Ising three-leg ladder, with J₁, J₂, J₃, J₄, J₅, J₆ and h

Each cell of an infinite three-leg ladder has spins a, b and c, each ±1. A prime marks a spin of the previous cell. The energy is the sum over cells of w = J₁(ab + bc) + J₂(aa′ + cc′) + J₃bb′ + J₄(ab′ + bc′) + J₅(ba′ + cb′) + J₆(ac′ + ca′) − h(a + b + c). Bound the least energy per cell, E₀, over all sequences, for (J₁, J₂, J₃, J₄, J₅, J₆, h) = (2, 3, 3, −3, 1, 1, 11), (3, 2, 3, 5, −1, 4, 15) and (1, 6, 5, 1, 4, −3, 1).

A sequence is a walk v → v′ on 8 states, the last cell, and w(x) is the cost of appending x. For any function u, u(v′) − u(v) telescopes, so E₀ ≥ min [w + u(v′) − u(v)] over all steps. Any cycle's mean cost is an upper bound, and the best u reaches the minimum mean cycle.

For (2, 3, 3, −3, 1, 1, 11), no step is cheaper than appending +++ to −−−, so E₀ ≥ 4 − 6 − 3 + 6 − 2 − 2 − 33 = −36. Let fₖ(v) = min [w + fₖ₋₁(v′)], with f₀ = 0, be the least cost of k steps from v.

v | w(+++) | w(++−) | w(+−+) | w(+−−) | w(−++) | w(−+−) | w(−−+) | w(−−−) | f₁ | f₂ | f₃ | f₄
+++ | −22 | −14 | −10 | 6 | −6 | 2 | 14 | 30 | −22 | −44 | −66 | −90
++− | −24 | −4 | −24 | 4 | −4 | 16 | 4 | 32 | −24 | −48 | −76 | −98
+−+ | −24 | −12 | 0 | 20 | −20 | −8 | 12 | 32 | −24 | −52 | −74 | −96
+−− | −26 | −2 | −14 | 18 | −18 | 6 | 2 | 34 | −26 | −50 | −72 | −94
−++ | −32 | −20 | −16 | 4 | −4 | 8 | 20 | 40 | −32 | −54 | −76 | −98
−+− | −34 | −10 | −30 | 2 | −2 | 22 | 10 | 42 | −34 | −56 | −82 | −104
−−+ | −34 | −18 | −6 | 18 | −18 | −2 | 18 | 42 | −34 | −56 | −78 | −100
−−− | −36 | −8 | −20 | 16 | −16 | 12 | 8 | 44 | −36 | −58 | −80 | −102

Cutting the walk into free pieces of k steps gives E₀ ≥ min fₖ/k = −36, −29, −82/3, −26. Karp's algorithm finds the cycle (+++ ++− +−+ −++), which gives E₀ ≤ −45/2, leaving gaps of 20%, 9.8%, 7.3%, 5.3%. Gaps are relative to the full range of the energy per cell, from the minimum to the maximum mean cycle, 133/2. Take u = min [fₖ + (45/2)k] over k = 0 to 4. Then no excess Δ = w + u(v′) − u(v) + 45/2 is negative:

v | u | Δ(+++) | Δ(++−) | Δ(+−+) | Δ(+−−) | Δ(−++) | Δ(−+−) | Δ(−−+) | Δ(−−−)
+++ | 0 | 1/2 | 0 | 11/2 | 47/2 | 7 | 10 | 25 | 39
++− | −17/2 | 7 | 37/2 | 0 | 30 | 35/2 | 65/2 | 47/2 | 99/2
+−+ | −7 | 11/2 | 9 | 45/2 | 89/2 | 0 | 7 | 30 | 48
+−− | −5 | 3/2 | 17 | 13/2 | 81/2 | 0 | 19 | 18 | 48
−++ | −19/2 | 0 | 7/2 | 9 | 31 | 37/2 | 51/2 | 81/2 | 117/2
−+− | −29/2 | 3 | 37/2 | 0 | 34 | 51/2 | 89/2 | 71/2 | 131/2
−−+ | −23/2 | 0 | 15/2 | 21 | 47 | 13/2 | 35/2 | 81/2 | 125/2
−−− | −27/2 | 0 | 39/2 | 9 | 47 | 21/2 | 67/2 | 65/2 | 133/2

Δ vanishes along −++ → +++ → ++− → +−+ → −++, which repeats (+++ ++− +−+ −++), so E₀ = (4J₄ − 3h)/2 = −45/2. No other cycle ties. A cheapest fault, …(+++ ++− +−+ −++) +++ +++ ++− +−+ −++ (+++ ++− +−+ −++)…, pays 1/2 on +++ → +++. Now vary J₅ alone. As E₀ is concave, certificates at the crossings and limits (not shown) prove the whole table.

a ground state | E₀ | range
(+++) | 2J₅ − 24 | J₅ ≤ 3/4
(+++ ++− +−+ −++) | −45/2 | 3/4 ≤ J₅ ≤ 11/4
(++− +−+ −++) | (−62 − 2J₅)/3 | 11/4 ≤ J₅ ≤ 21/2
(+++ +−− −−+) | (−20 − 6J₅)/3 | J₅ ≥ 21/2

For (3, 2, 3, 5, −1, 4, 15), no step is cheaper than appending +++ to −−−, so E₀ ≥ 6 − 4 − 3 − 10 + 2 − 8 − 45 = −62.

v | w(+++) | w(++−) | w(+−+) | w(+−−) | w(−++) | w(−+−) | w(−−+) | w(−−−) | f₁ | f₂ | f₃ | f₄
+++ | −16 | −2 | −12 | 14 | −14 | 0 | 2 | 28 | −16 | −48 | −70 | −98
++− | −38 | −16 | −14 | 20 | −20 | 2 | 16 | 50 | −38 | −54 | −86 | −108
+−+ | −30 | −20 | −14 | 8 | −8 | 2 | 20 | 42 | −30 | −58 | −78 | −106
+−− | −52 | −34 | −16 | 14 | −14 | 4 | 34 | 64 | −52 | −72 | −100 | −122
−++ | −26 | 4 | −26 | 16 | −16 | 14 | −4 | 38 | −26 | −56 | −84 | −104
−+− | −48 | −10 | −28 | 22 | −22 | 16 | 10 | 60 | −48 | −64 | −96 | −118
−−+ | −40 | −14 | −28 | 10 | −10 | 16 | 14 | 52 | −40 | −58 | −88 | −110
−−− | −62 | −28 | −30 | 16 | −16 | 18 | 28 | 74 | −62 | −78 | −110 | −132

So E₀ ≥ min fₖ/k = −62, −39, −110/3, −33. Karp's algorithm finds the cycle (+++ −++ +−+ ++−), which gives E₀ ≤ −49/2, leaving gaps of 38%, 15%, 12%, 8.6%. Gaps are relative to the full range, 197/2. Take u = min [fₖ + (49/2)k] over k = 0 to 4. Then no excess Δ = w + u(v′) − u(v) + 49/2 is negative:

v | u | Δ(+++) | Δ(++−) | Δ(+−+) | Δ(+−−) | Δ(−++) | Δ(−+−) | Δ(−−+) | Δ(−−−)
+++ | 0 | 17/2 | 9 | 7/2 | 11 | 0 | 1 | 11 | 15
++− | −27/2 | 0 | 17/2 | 15 | 61/2 | 15/2 | 33/2 | 77/2 | 101/2
+−+ | −9 | 7/2 | 0 | 21/2 | 14 | 15 | 12 | 38 | 38
+−− | −55/2 | 0 | 9/2 | 27 | 77/2 | 55/2 | 65/2 | 141/2 | 157/2
−++ | −21/2 | 9 | 51/2 | 0 | 47/2 | 17/2 | 51/2 | 31/2 | 71/2
−+− | −47/2 | 0 | 49/2 | 11 | 85/2 | 31/2 | 81/2 | 85/2 | 141/2
−−+ | −31/2 | 0 | 25/2 | 3 | 45/2 | 39/2 | 65/2 | 77/2 | 109/2
−−− | −75/2 | 0 | 41/2 | 23 | 101/2 | 71/2 | 113/2 | 149/2 | 197/2

Δ vanishes along ++− → +++ → −++ → +−+ → ++−, which repeats (+++ −++ +−+ ++−), so E₀ = (4J₅ − 3h)/2 = −49/2. No other cycle ties. A cheapest fault, …(+++ −++ +−+ ++−) +++ −+− +++ −++ +−+ ++− (+++ −++ +−+ ++−)…, pays 1 on +++ → −+−. Now vary h ≥ 0 alone.

a ground state | E₀ | range
(+++ −−−) | −17 | 0 ≤ h ≤ 8
(+++ −+−) | −9 − h | 8 ≤ h ≤ 14
(+++ −++ +−+ ++−) | (−4 − 3h)/2 | 14 ≤ h ≤ 62/3
(+++) | 29 − 3h | h ≥ 62/3

For (1, 6, 5, 1, 4, −3, 1), no step is cheaper than appending −++ to +−−, so E₀ ≥ −12 − 5 − 6 − 1 = −24.

v | w(+++) | w(++−) | w(+−+) | w(+−−) | w(−++) | w(−+−) | w(−−+) | w(−−−) | f₁ | f₂ | f₃ | f₄
+++ | 20 | 6 | −2 | −12 | 12 | −2 | −6 | −16 | −16 | −38 | −58 | −82
++− | 12 | 22 | −6 | 8 | −8 | 2 | −22 | −8 | −22 | −46 | −68 | −92
+−+ | 0 | 2 | −2 | 4 | −4 | −2 | −2 | 4 | −4 | −26 | −50 | −72
+−− | −8 | 18 | −6 | 24 | −24 | 2 | −18 | 12 | −24 | −46 | −70 | −92
−++ | 6 | −20 | 0 | −22 | 22 | −4 | 20 | −2 | −22 | −46 | −68 | −92
−+− | −2 | −4 | −4 | −2 | 2 | 0 | 4 | 6 | −4 | −26 | −50 | −72
−−+ | −14 | −24 | 0 | −6 | 6 | −4 | 24 | 18 | −24 | −46 | −70 | −92
−−− | −22 | −8 | −4 | 14 | −14 | 0 | 8 | 26 | −22 | −38 | −60 | −82

So E₀ ≥ min fₖ/k = −24, −23, −70/3, −23. Karp's algorithm finds the cycle (++− −−+), which gives E₀ ≤ −23, leaving gaps of 2.0%, 0, 0.68%, 0. Gaps are relative to the full range, 49. Take u = min [fₖ + 23k] over k = 0 to 4. Then no excess Δ = w + u(v′) − u(v) + 23 is negative:

v | u | Δ(+++) | Δ(++−) | Δ(+−+) | Δ(+−−) | Δ(−++) | Δ(−+−) | Δ(−−+) | Δ(−−−)
+++ | 0 | 43 | 29 | 21 | 10 | 35 | 21 | 16 | 7
++− | 0 | 35 | 45 | 17 | 30 | 15 | 25 | 0 | 15
+−+ | 0 | 23 | 25 | 21 | 26 | 19 | 21 | 20 | 27
+−− | −1 | 16 | 42 | 18 | 47 | 0 | 26 | 5 | 36
−++ | 0 | 29 | 3 | 23 | 0 | 45 | 19 | 42 | 21
−+− | 0 | 21 | 19 | 19 | 20 | 25 | 23 | 26 | 29
−−+ | −1 | 10 | 0 | 24 | 17 | 30 | 20 | 47 | 42
−−− | 0 | 1 | 15 | 19 | 36 | 9 | 23 | 30 | 49

Δ vanishes along −−+ → ++− → −−+, which repeats (++− −−+), so E₀ = 2J₆ − 2J₂ − J₃ = −23. The only other such cycle, (+−− −++), shares no state with it, so there is no residual entropy. Now vary h ≥ 0 alone.

a ground state | E₀ | range
(++− −−+) | −23 | 0 ≤ h ≤ 26/3
(+++ +−− −++ ++− −−+) | (−89 − 3h)/5 | 26/3 ≤ h ≤ 12
(++− −++) | −13 − h | 12 ≤ h ≤ 14
(+++ +−+) | 1 − 2h | 14 ≤ h ≤ 22
(+++) | 23 − 3h | h ≥ 22